Magnetization curves of an Ising model on the strained kagome lattice, with J₁, J₂, J₃ and J₄′

The infinite strained kagome lattice has sites (1,−1), (1,1) of type A and (2,0) of type B, repeated with periods (4,0) and (2,2), with metric R² = x² + 4y². Each site has a spin σ = ±1, and H = Σ J σᵢσⱼ, counting each pair once, with couplings labelled by symmetry class.

class | R² | example | pairs per site
1 | 4 | (−1,1) to (1,1), A–A | 2/3
2 | 5 | (1,1) to (2,0), A–B | 4/3
3 | 13 | (1,1) to (−2,0), A–B | 4/3
4′ | 16 | (−3,1) to (1,1), A–A, a site at its midpoint | 2/3

Bound the least energy per site E₀ at each magnetization M from 0 to 1, for (J₁, J₂, J₃, J₄′) = (5, 2, 1, 1), (3, 1, 1, 2) and (4, 3, 1, 1).

With spatial averages M = ⟨σ⟩ and C = ⟨σᵢσⱼ⟩, the energy per site is E = (2/3)J₁C₁ + (4/3)J₂C₂ + (4/3)J₃C₃ + (2/3)J₄′C₄′. An inequality that holds in every state of a small cluster can be averaged over all the cluster's symmetry images. That makes it a linear constraint on these moments in any configuration, periodic or not. Below, a, b, c, … are the values on a cluster's sites, in order, and brackets give the classes of their pairs. Coexisting domains of two structures attain the chord between their points (M, E). Kanamori's method proves a chord to be E₀ by writing E minus the chord as a sum of nonnegative terms. Overall M = (2M_A + M_B)/3.

For (5, 2, 1, 1), E = (10/3)C₁ + (8/3)C₂ + (4/3)C₃ + (2/3)C₄′. A search of periodic cells suggests these structures, with moments (M_A, M_B, C₁, C₂, C₃, C₄′):
I: σ = +1 only where x + y ≡ 0 mod 4 (3-site cell); (0, −1, −1, 0, 0, 1); M = −1/3, E = −8/3
II: σ = −1 only where x − y ≡ 0 mod 4 (3-site cell); (0, 1, −1, 0, 0, 1); M = 1/3, E = −8/3
III: σ = −1 only where x ≡ 1 mod 6 (9-site cell); (1/3, 1, −1/3, 1/3, 1/3, −1/3); M = 5/9, E = 0
IV: σ = +1 everywhere; (1, 1, 1, 1, 1, 1); M = 1, E = 8

On the triangle a (2,0), b (−1,1), c (1,1) [types BAA; bc in class 1; ac in 2; ab in 3], ⟨(a+b+c)²⟩ = 3 + 2C₁ + 2C₂ + 2C₃ ≥ 1, as the sum is odd, so L₁ = 1 + C₁ + C₂ + C₃ ≥ 0.
On the triangle a (−1,1), b (1,1), c (0,2) [types AAB; ab in 1; ac, bc in 2], (a+b+c)² ≥ 1 gives L₂ = 1 + C₁ + 2C₂ ≥ 0.
On (−1,1), (1,1), (3,1) [types AAA; ab, bc in 1; ac in 4′], (a+b+c)² ≥ 1 gives L₃ = 1 + 2C₁ + C₄′ ≥ 0.
Chord I–II is exact, as E + 8/3 = (4/3)L₁ + (2/3)L₂ + (2/3)L₃ ≥ 0.
On (−1,1), (1,1) [types AA; in class 1], L₄ = ⟨(1−a)(1−b)⟩ = 1 − 2M_A + C₁ ≥ 0.
On (−2,0), (1,1) [types BA; in class 3], L₅ = ⟨(1−a)(1−b)⟩ = 1 − M_A − M_B + C₃ ≥ 0.
On (2,0), (1,1) [types BA; in class 2], L₆ = ⟨(1−a)(1−b)⟩ = 1 − M_A − M_B + C₂ ≥ 0.
Chord II–III is exact, as E − (12M − 20/3) = (2/3)L₃ + 2L₄ + (4/3)L₅ + (8/3)L₆ ≥ 0.
On (−3,1), (1,1) [types AA; in class 4′], L₇ = ⟨(1−a)(1−b)⟩ = 1 − 2M_A + C₄′ ≥ 0.
Chord III–IV is exact, as E − (18M − 10) = (10/3)L₄ + (4/3)L₅ + (8/3)L₆ + (2/3)L₇ + 2(1 − M_B) ≥ 0.

So in a field, with energy E − hM, M = 1/3 for 0 < h < 12, M = 5/9 for 12 < h < 18 and M = 1 for h > 18. A linear program at fixed M also bounds E₀, starting from the range that the one-site moments leave each term alone (Fréchet's inequalities). The table gives its bound at the M of II and III as larger clusters are admitted, and the worst gap there, relative to the 32/9 by which II beats a random arrangement with the same M, which has E = 8/9.

M | 1/3 | 5/9 | gap
each term alone (Fréchet) | −4 | 0 | 38%
plus L on ≤ 3 sites | −8/3 | 0 | 0

For (3, 1, 1, 2), E = 2C₁ + (4/3)C₂ + (4/3)C₃ + (4/3)C₄′. The candidates are:
V: σ = +1 only where x ≡ 0, 1, 2 mod 6 (9-site cell); (−1/3, 1/3, −1/3, 1/3, −1, −1/3); M = −1/9, E = −2
VI: σ = −1 only where x ≡ 1, 3 mod 6 (9-site cell); (−1/3, 1, −1/3, −1/3, −1/3, −1/3); M = 1/9, E = −2
VII: σ = −1 only at (1,1), (3,1), with periods (2,2), (6,−2) (6-site cell); (0, 1, 0, 0, 0, −1); M = 1/3, E = −4/3
III: M = 5/9, E = −2/9
IV: M = 1, E = 6

On (2,0), (−1,1), (3,1) [types BAA; ac in 2; ab in 3; bc in 4′], (a+b+c)² ≥ 1 gives L₈ = 1 + C₂ + C₃ + C₄′ ≥ 0.
Chord V–VI is exact, as E + 2 = (2/3)L₁ + (2/3)L₃ + (2/3)L₈ ≥ 0.
On a (2,0), b (−1,1), c (1,1), d (3,1) [types BAAA; bc, cd in 1; ac, ad in 2; ab in 3; bd in 4′], ⟨(a+b+c+d−1)²⟩ = 5 − 6M_A − 2M_B + 4C₁ + 4C₂ + 2C₃ + 2C₄′ ≥ 1, so L₉ = 2 − 3M_A − M_B + 2C₁ + 2C₂ + C₃ + C₄′ ≥ 0.
Chord VI–VII is exact, as E − (3M − 7/3) = (1/2)L₃ + (1/2)L₅ + (1/3)L₈ + (1/2)L₉ ≥ 0.
Chord VII–III is exact, as E − (5M − 3) = (1/3)L₃ + (2/3)L₅ + (1/3)L₇ + (2/3)L₉ + (1/3)(1 − M_B) ≥ 0.
Chord III–IV is exact, as E − (14M − 8) = 2L₄ + (4/3)L₅ + (4/3)L₆ + (4/3)L₇ + 2(1 − M_B) ≥ 0.
So M = 1/9 for 0 < h < 3, M = 1/3 for 3 < h < 5, M = 5/9 for 5 < h < 14 and M = 1 for h > 14. At M = 1/9 the linear program's bound, with Fréchet's inequalities always kept, drops from −2 to −122/45 without L₃ and −20/9 without L₈. No other single L matters there.

For (4, 3, 1, 1), E = (8/3)C₁ + 4C₂ + (4/3)C₃ + (2/3)C₄′. The candidates are:
VIII: σ = +1 only where x ≡ 1, 3 mod 6 (9-site cell); (1/3, −1, −1/3, −1/3, −1/3, −1/3); M = −1/9, E = −26/9
VI: M = 1/9, E = −26/9
II: M = 1/3, E = −2
III: M = 5/9, E = 2/3
IV: M = 1, E = 26/3

Chord VIII–VI is exact, as E + 26/9 = (8/9)L₁ + (4/3)L₂ + (2/9)L₃ + (4/9)L₈ ≥ 0.
Chord VI–II is exact, as E − (4M − 10/3) = (4/3)L₂ + (2/3)L₅ + (2/3)L₉ ≥ 0.
Chord II–III is exact, as E − (12M − 6) = (4/3)L₄ + (2/3)L₅ + (8/3)L₆ + (2/3)L₉ ≥ 0.
Chord III–IV is exact, as E − (18M − 28/3) = (8/3)L₄ + (4/3)L₅ + 4L₆ + (2/3)L₇ + (2/3)(1 − M_B) ≥ 0.
So M = 1/9 for 0 < h < 4, M = 1/3 for 4 < h < 12, M = 5/9 for 12 < h < 18 and M = 1 for h > 18. At M = 1/9 the linear program's bound drops from −26/9 to −34/9 without L₂. No other single L matters there.

The searches whose results were kept took under 0.01 s, with candidate clusters and inequalities already listed.